The ground-state spin of Cr₁₅ as a 15-site fragment of the kagome lattice

All 15 sites are Cr³⁺ (s = 3/2). H = Σ J Sᵢ·Sⱼ over 20 bonds (model values, cm⁻¹):
J = 20 on 1–3, 1–4, 2–3, 2–6, 3–4, 3–6, 5–7, 6–8, 6–9, 7–8, 7–10, 8–9, 8–10, 9–11, 10–13, 10–14, 12–13, 12–15, 13–14, 13–15
Without diagonalizing, which total spin from 1/2 to 45/2 has the least energy E(S)? M is the total Sᶻ.

Bounds are rounded outwards (lower ones down, upper ones up). Differences and the percentage come from the printed bounds.

Lieb–Mattis fails on the loop 1–3–4–1, with its 3 antiferromagnetic bonds. A best collinear state turns 3, 5, 9, 10, 12 down and frustrates 1–4, 2–6, 6–8, 7–8, 13–14, 13–15, for an energy −900 + 2×270 = −360 and |M| = 15/2. Others tie with it at |M| = 3/2, 9/2 and 21/2. A matrix-product state certifies E(1/2) ≤ −680.93. Any sector with a lower bound above that is out.

Split H − 40M into solvable pieces, whose minima add up to a lower bound. S(A) sums the spins on the sites A, and a ⊗ b → c gives the sizes of two spins and of their sum. M′ is a piece's own M:
  20 S₅·S₇ − 20M′ is least at 3/2 ⊗ 3/2 → 0: 20×(−3.75) − 20×0 = −75; likewise S₉·S₁₁
  10 S(1,3,4)² − 30M′ is least at spin 1/2: 10×0.75 − 30×(1/2) = −7.5; likewise S(12,13,15)²
  10 S(2,3,6)² − 20M′ is least at spin 1/2: 10×0.75 − 20×(1/2) = −2.5; likewise S(10,13,14)²
  10 S(6,8,9)² − 20M′ is least at spin 1/2: 10×0.75 − 20×(1/2) = −2.5; likewise S(7,8,10)²
The pieces' fields total 30 on 1, 4, 12, 15; 20 on 2, 5, 11, 14; 30 + 20 = 50 on 3, 13; 2×20 = 40 on 6…10. The field missing or in excess on single spins costs at most 6×10×(3/2) + 4×20×(3/2) = 210. Subtract the squares' s(s+1) terms, 675. The sum is −2×75 − 2×7.5 − 2×2.5 − 2×2.5 − 210 − 675 = −1060, so at M = S, E(S) ≥ −1060 + 40S. That reaches −680.93 at S ≈ 9.48, and excludes S ≥ 19/2.

A moment bound minimizes ⟨H⟩ requiring only ⟨O†O⟩ ≥ 0 for spin polynomials O of a given degree (at degree 3, scalars and vectors on connected sites), and that S² acts as S(S+1) in the moments used. Optimality adds two facts about a sector's lowest state: ⟨[H, Sᵢ·Sⱼ×Sₖ]⟩ = 0, and ⟨[O, [H, O]]⟩ ≥ 0 for O = Σ c Sᵢ·Sⱼ. Certified bounds on E(S) (costs are for S = 1/2), with a dash where one wasn't run:
S | multiplets | degree 1 (43 moments, <0.1 s) ≥ | degree 2 (1771, 3 s) ≥ | + optimality (1771, 5 s) ≥ | + degree 3 (4233, 28 s) ≥ | trial ≤
1/2 | 4,833,010 | −825.01 | −704.61 | −698.83 | −688.99 | −680.93
3/2 | 8,976,188 | −825.01 | −704.87 | −698.96 | −688.87 | −679.47
5/2 | 1.2×10⁷ | −825.01 | −703.02 | −697.33 | −686.98 | −677.09
7/2 | 1.3×10⁷ | −825.01 | −697.46 | −692.09 | −681.62 | −668.20
9/2 | 1.3×10⁷ | −825.01 | −687.27 | −682.10 | −671.66 | –
11/2 | 1.2×10⁷ | −822.97 | −671.98 | – | – | –
13/2 | 1.0×10⁷ | −815.26 | −651.24 | – | – | –
15/2 | 7,884,800 | −801.70 | −624.80 | – | – | –
17/2 | 5,698,395 | −782.23 | −592.40 | – | – | –
The spins not listed are already excluded.

Degree 1 removes none; degree 2 removes S = 11/2 to 17/2; optimality removes none; degree 3 removes S = 9/2. E(1/2) is enclosed to 8.06 cm⁻¹ (1.2% of 680.93). The bounds don't decide among S = 1/2 to 7/2. The trial energy for S = 3/2 is 1.46 cm⁻¹ above that for 1/2, and E(3/2) is enclosed to 9.4.

Uncertified, symmetrized ⟨Sᵢ·Sⱼ⟩ at S = 1/2 in the last relaxation (trial state in brackets), for one bond of each symmetry class: −1.29 (−1.17) on 1–3, −2.55 (−2.75) on 1–4, −1.66 (−1.67) on 2–3, −2.21 (−2.37) on 2–6, −0.72 (−0.53) on 3–6, −3.34 (−3.34) on 5–7, −1.85 (−1.77) on 6–8, −1.10 (−1.05) on 6–9, −1.21 (−1.21) on 7–8.